A lower bound on the ¹P° energy of Sc¹⁵⁺ from three moments of the distance between electrons

In Sc¹⁵⁺, N = 6 electrons move around a fixed nucleus of charge Z = 21. In atomic units their nonrelativistic Hamiltonian is H = Σ h_i + Σ 1/r_ij, with h = −½∇² − Z/r and the second sum over the 15 pairs. We bound E, the lowest energy with total spin S = 0, orbital angular momentum L = 1 and odd parity, in the continuum and not just in a basis set. H conserves those and the z components of S and L, so we fix them all. States and levels of H always mean those of this sector. Working is shown rounded, but the final bounds have been verified in interval arithmetic from the exact integrals. Bounds on E are rounded outwards, and the windows between them come from the printed numbers. Some other working uses unrounded values, so its last digits may not match, and a number printed as zero may only be small.

Shells and pairs
The levels of h are −Z²/2n², which is −220.5 for the K shell (1s) and −55.125 for the L shell (2s and 2p). Call everything orthogonal to them external, or X. There h ≥ −Z²/18 = −24.5. The lowest occupation of the shells is K²L⁴, with a one-electron energy of −(3/2)Z² = −661.5. Its only ¹P° term comes from the configuration 1s² 2s 2p³.

The mean of any function of r₁₂ in a pair state is a combination of the direct and exchange radial integrals F^k and G^k of its k-th Legendre component. For Z = 1 these are:
integral | r₁₂ | 1/r₁₂ | 1/r₁₂²
F⁰(1s,1s) | 35/16 | 5/8 | 2/3
F⁰(1s,2s) | 1007/162 | 17/81 | 0.09007
G⁰(1s,2s) | −896/19683 | 16/729 | 512/10935
F⁰(1s,2p) | 2549/486 | 59/243 | 0.08833
G¹(1s,2p) | −896/2187 | 112/2187 | 256/3645
F⁰(2s,2s) | 2167/256 | 77/512 | 4/105
F⁰(2s,2p) | 2001/256 | 83/512 | 17/420
G¹(2s,2p) | −837/256 | 45/512 | 3/56
F⁰(2p,2p) | 1815/256 | 93/512 | 11/210
F²(2p,2p) | −165/256 | 45/512 | 2/21

They scale as 1/Z, Z and Z². Here are the pair states at Z = 21, with the mean number of pairs that the ¹P° term has in each.
pair | number | integrals | ⟨r₁₂⟩ | ⟨1/r₁₂⟩ | ⟨1/r₁₂²⟩
1s² ¹S | 1 | F⁰ | 0.1042 | 13.12 | 294.0
1s2s ¹S | 1/2 | F⁰ + G⁰ | 0.2938 | 4.868 | 60.37
1s2s ³S | 3/2 | F⁰ − G⁰ | 0.2982 | 3.947 | 19.07
1s2p ¹P° | 3/2 | F⁰ + (1/3)G¹ | 0.2433 | 5.457 | 49.28
1s2p ³P° | 9/2 | F⁰ − (1/3)G¹ | 0.2563 | 4.740 | 28.63
2s² ¹S | 0 | F⁰ | 0.4031 | 3.158 | 16.80
2s2p ¹P° | 3/2 | F⁰ + (1/3)G¹ | 0.3203 | 4.020 | 25.73
2s2p ³P° | 3/2 | F⁰ − (1/3)G¹ | 0.4241 | 2.789 | 9.975
2p² ¹S | 2/3 | F⁰ + (2/5)F² | 0.3253 | 4.553 | 39.90
2p² ³P | 3/2 | F⁰ − (1/5)F² | 0.3438 | 3.445 | 14.70
2p² ¹D | 5/6 | F⁰ + (1/25)F² | 0.3364 | 3.888 | 24.78
The pairs 2s² ¹S and 2p² ¹S have the same symmetry. The element between them, −G¹(2s,2p)/√3, is 0.08989 for r₁₂ and −1.066 for 1/r₁₂.

The upper bound
Summed over the pairs, the repulsion is 13.12 + (1/2)·4.868 + (3/2)·3.947 + (3/2)·5.457 + (9/2)·4.740 + (3/2)·4.020 + (3/2)·2.789 + (2/3)·4.553 + (3/2)·3.445 + (5/6)·3.888 = 72.7, so the hydrogenic state has the energy −588.8. With Z − q in place of Z in its orbitals, it has −(3/2)(Z² − q²) + 3.460(Z − q). That is least at q = 1.15, and gives E ≤ −590.8. Hydrogenic orbitals with the separate charges 20.6 for 1s, 19.3 for 2s and 18.3 for 2p, made orthogonal in order of n, give E ≤ −592.2.

A first lower bound
Bazley's inequality says that 1/r₁₂ ≥ Π(Π r₁₂ Π)⁻¹Π for any projector Π on pair states. For each pair we may choose Π according to where the other electrons are, since that commutes with everything that acts on the pair. Take Π to project on the KK, KL or LL pair states, whichever makes the number of K electrons 2. The resulting Hamiltonian conserves the occupation of the shells. With two K electrons, each pair within the K and L shells keeps a repulsion of 1/⟨r₁₂⟩. The exception is 2s² ¹S with 2p² ¹S, whose 2 × 2 matrix has to be inverted. That gives them 2.644 and 3.276, with −0.7305 between them. All other pairs keep nothing.

In K²L⁴ the repulsion kept is 9.600 + (1/2)·3.403 + (3/2)·3.354 + (3/2)·4.111 + (9/2)·3.902 + (3/2)·3.122 + (3/2)·2.358 + (2/3)·3.276 + (3/2)·2.909 + (5/6)·2.973 = 57.3, which gives an energy of −604.2. In K²L³X, the K and L electrons must have spin 1/2. Of such terms, 1s² 2s² 2p with 1s² 2p³ ²P° keeps the least repulsion, 9.600 + 3.403 + 3·3.354 + (1/2)·4.111 + (3/2)·3.902 + 2.644 + (1/2)·3.122 + (3/2)·2.358 = 38.7 in 1s² 2s² 2p, likewise 42.4 in 1s² 2p³, and −0.6 between them. The lower eigenvalue of that matrix is 38.6. In the same way, each other occupation that occurs in the sector has a floor under its energy.
occupation | one-electron energy ≥ | lowest term | repulsion kept | floor
K²L³X | −630.9 | 1s² 2s² 2p with 1s² 2p³ ²P° | 38.6 | −592.3
K²L²X² | −600.2 | 1s² 2s² with 1s² 2p² ¹S | 25.5 | −574.7
KL⁵ | −496.1 | – | 0 | −496.1
KL⁴X | −465.5 | – | 0 | −465.5
KL³X² | −434.9 | – | 0 | −434.9
L⁶ | −330.8 | – | 0 | −330.8
L⁵X | −300.1 | – | 0 | −300.1
L⁴X² | −269.5 | – | 0 | −269.5
Of the remaining occupations that symmetry doesn't rule out, K²LX³ has the lowest floor, −553.3.
Every floor is higher, so E ≥ −604.2.

Spending the spare energy
The other occupations have energy to spare, and we can trade it for more repulsion in the lowest one. Write V = 1/r₁₂, W = Π(Π r₁₂ Π)⁻¹Π and Q = 1 − Π. Bazley's inequality loses Δ = ΠVΠ − W. For any operator Y, expanding (1 − r₁₂Y)†V(1 − r₁₂Y) ≥ 0 gives V ≥ Y + Y† − Y†r₁₂Y. With Y = (1 − τ)W + τVΠ, that is V ≥ ΠVΠ − (1 − τ)²Δ + τ(QVΠ + ΠVQ). The last term takes the pair out of Π, and we remove it by completing a square with any κ > 0:
V ≥ ΠVΠ − (1 − τ)²Δ − τ²σ²/κ − κQ, where σ² = ΠV²Π − (ΠVΠ)².
The best τ is Δκ/(Δκ + σ²), which recovers τΔ. In return, a pair that is outside Π now attracts with strength κ. We use this only where the other electrons' shells are those of K²L⁴ less a pair in Π, with its own κ and τ for KK, KL and LL pairs, and keep Bazley's inequality elsewhere.

For example, 1s2p ³P° has Δ = 4.740 − 1/0.2563 = 0.838 and σ² = 28.63 − 4.740² = 6.16. For small κ a class of pairs recovers about κΔ²/σ². Summed over the pairs:
pairs | Δ | σ² | Δ²/σ²
KK | 3.52 | 122 | 0.10
KL | 7.41 | 80.5 | 0.68
LL | 4.41 | 42.0 | 0.46

Each other occupation pays for every pair whose removal leaves the same shells as removing a pair from K²L⁴. Its spare energy, the height of its floor above −604.2, has to cover both that payment and the gain in the bound.
occupation | spare energy | payment
K²L³X | 11.9 | 2κ_KL + 3κ_LL
K²L²X² | 29.5 | κ_LL
KL⁵ | 108.1 | 5κ_KK + 10κ_KL
KL⁴X | 138.7 | κ_KK + 4κ_KL
KL³X² | 169.3 | κ_KL
L⁶ | 273.4 | 15κ_KK
L⁵X | 304.1 | 5κ_KK
L⁴X² | 334.7 | κ_KK

The occupation with the least to spare for each payment is K²L³X. A unit of its spare energy buys at first 0.68/2 = 0.34 from KL pairs or 0.46/3 = 0.15 from LL pairs. It pays nothing for KK pairs, so only the other occupations limit κ_KK. We optimize the prices in several forms, to two digits, and note which occupation has the least left over.
form | κ_KK | κ_KL | κ_LL | least left over | gain
all equal | 1.9 | 1.9 | 1.9 | K²L³X | 2.0
only KK pairs | 18 | 0 | 0 | L⁶ | 1.2
only KK and KL pairs | 12 | 4.4 | 0 | K²L³X | 3.0
only KK and LL pairs | 18 | 0 | 3.2 | K²L³X | 2.3
all free | 13 | 3.6 | 0.53 | K²L³X | 3.0

The proof
KK pairs: σ²/κ is 122/12 = 10.1, so take τ = 0.26 ≈ 3.52/(3.52 + 10.1). The loss is 0.74²·3.52 + 0.26²·10.1 = 2.62.
KL pairs: σ²/κ is 80.5/4.4 = 18.3, so take τ = 0.29 ≈ 7.41/(7.41 + 18.3). The loss is 0.71²·7.41 + 0.29²·18.3 = 5.28.
LL pairs: with κ = τ = 0, the loss is still 4.41.
So K²L⁴ keeps a repulsion of 72.7 − 12.4 = 60.3, for an energy of −601.2. After paying, the lowest other floors are −592.3 − 2·4.4 = −601.1 for K²L³X, −496.1 − 5·12 − 10·4.4 = −600.1 for KL⁵ and −574.7 for K²L²X².

Result
−601.2 ≤ E ≤ −592.2. The window of 9.0 is 12% of the hydrogenic state's repulsion, where Bazley's inequality alone left 12.0.